Casimir bounds for Cu₁₅ as a ring of 15

All 15 sites are Cu²⁺ (s = 1/2). H = Σ J Sᵢ·Sⱼ over 15 bonds (model values, cm⁻¹):
J = 10 on 1–2, 1–15, 2–3, 3–4, 4–5, 5–6, 6–7, 7–8, 8–9, 9–10, 10–11, 11–12, 12–13, 13–14, 14–15
Bound E₀, the lowest of its 32,768 energies, by splitting H into solvable pieces.

Bounds are rounded outwards (lower ones down, upper ones up). Gaps, the slack and its shares come from the printed numbers.

If H is a sum of pieces, E₀ is at least the sum of their lowest eigenvalues. S(A) sums the spins on the sites A, so S(A)² = Σ s(s+1) + 2Σ Sᵢ·Sⱼ. Two such spins of sizes a and b, coupled to c (written a ⊗ b → c), have S(A)·S(B) = [c(c+1) − a(a+1) − b(b+1)]/2. Images are under the 30 symmetries generated by (2 15)(3 14)(4 13)(5 12)(6 11)(7 10)(8 9) and (1 2 3 4 5 6 7 8 9 10 11 12 13 14 15).

Minimizing each bond, E₀ ≥ −15×10×(1/2)×(1/2 + 1) = −112.5. That would need S₁·S(2,15) = −2×0.75 = −1.5, below its minimum −1.

A star is a site with some of its neighbours. A linear program shares the couplings among stars:
  5 S₁·S(2,15) ≥ −5×(1/2)×(1 + 1) = −5 [15 images]
Pairs in several pieces get their full J: 2×5 = 10 on 1–2 (and pairs equivalent by symmetry). So E₀ ≥ −15×5 = −75.

Any state's mean energy bounds E₀ from above. A collinear state with 2, 4, 6, 8, 10, 12, 14 down frustrates 1–15 and gives −14×2.5 + 2.5 = −32.5. In a coupled state Sᵢ acts as gᵢS(A) (projection theorem), with g = 1 at first. Joining A to B adds the energy K times the product S(A)·S(B), where K = Σ J gᵢgⱼ over the bonds between them:
  Align S(10,12) to 1: g = 1/2.
  Align S(13,15) to 1: g = 1/2.
  S(13,15) with S₁₄, 1 ⊗ 1/2 → 1/2: product (0.75 − 2 − 0.75)/2 = −1, K = 2×10×(1/2) = 10, energy −10; g scales by (2 − 1)/0.75 = 4/3 and −1/3.
  S(10,12) with S₁₁, 1 ⊗ 1/2 → 1/2: product (0.75 − 2 − 0.75)/2 = −1, K = 2×10×(1/2) = 10, energy −10; g scales by (2 − 1)/0.75 = 4/3 and −1/3.
  S₈ with S(10,11,12), 1/2 ⊗ 1/2 → 1: product (2 − 0.75 − 0.75)/2 = 0.25, K = 0, energy 0; g scales by 1/2 and 1/2.
  S₂ with S(13,14,15), 1/2 ⊗ 1/2 → 1: product (2 − 0.75 − 0.75)/2 = 0.25, K = 0, energy 0; g scales by 1/2 and 1/2.
  S₁ with S(2,13,14,15), 1/2 ⊗ 1 → 1/2: product (0.75 − 0.75 − 2)/2 = −1, K = 10×(1/2) + 10×(1/3) = 25/3, energy −25/3; g scales by (0.75 − 1)/0.75 = −1/3 and 4/3.
  S(8,10,11,12) with S₉, 1 ⊗ 1/2 → 1/2: product (0.75 − 2 − 0.75)/2 = −1, K = 10×(1/2) + 10×(1/3) = 25/3, energy −25/3; g scales by (2 − 1)/0.75 = 4/3 and −1/3.
  S₆ with S(8…12), 1/2 ⊗ 1/2 → 1: product (2 − 0.75 − 0.75)/2 = 0.25, K = 0, energy 0; g scales by 1/2 and 1/2.
  S(6,8…12) with S₇, 1 ⊗ 1/2 → 1/2: product (0.75 − 2 − 0.75)/2 = −1, K = 10×(1/2) + 10×(1/3) = 25/3, energy −25/3; g scales by (2 − 1)/0.75 = 4/3 and −1/3.
  S(1,2,13,14,15) with S₄, 1/2 ⊗ 1/2 → 1: product (2 − 0.75 − 0.75)/2 = 0.25, K = 0, energy 0; g scales by 1/2 and 1/2.
  S(1,2,4,13,14,15) with S₃, 1 ⊗ 1/2 → 1/2: product (0.75 − 2 − 0.75)/2 = −1, K = 10×(1/3) + 10×(1/2) = 25/3, energy −25/3; g scales by (2 − 1)/0.75 = 4/3 and −1/3.
  S(1,2,3,4,13,14,15) with S(6…12), 1/2 ⊗ 1/2 → 1: product (2 − 0.75 − 0.75)/2 = 0.25, K = 10×(8/27)×(8/27) = 640/729, energy 160/729; g scales by 1/2 and 1/2.
  S(1,2,3,4,6…15) with S₅, 1 ⊗ 1/2 → 1/2: product (0.75 − 2 − 0.75)/2 = −1, K = 2×10×(1/3) = 20/3, energy −20/3.
So E₀ ≤ −2×10 − 4×25/3 + 160/729 − 20/3 < −59.780, with S = 1/2.

method | certified E₀ | relative gap to −65.336
15 bonds | ≥ −112.500 | 72%
+ 15 stars | ≥ −75.000 | 15%
+ mixtures of S(A)², S(B)², S(A)·S(B) on pairs, ≤ 6 connected sites, stars or bicliques (<0.1 s) | ≥ −75.000 | 15%
SDP, ⟨O†O⟩ ≥ 0 for O linear in the spins (7 moments, <0.1 s) | ≥ −110.042 | 68%
SDP, O quadratic (175 moments, 0.2 s) | ≥ −66.831 | 2.3%
collinear | ≤ −32.500 | 50%
coupled | ≤ −59.780 | 8.5%
matrix-product state (63 multiplets kept, S = 1/2, 0.5 s) | ≤ −65.336 | 0

Uncertified ⟨Sᵢ·Sⱼ⟩, averaged over images, in the matrix-product state (coupled state in brackets): −0.436 (−0.399) on 1–2. The last split's slack, −65.336 + 75 = 9.664, divides among its pieces by how far their means in that state (from unrounded correlations) exceed their minima:
piece | mean | minimum | share with images
5 S₁·S(2,15) | −4.356 | −5 | 100%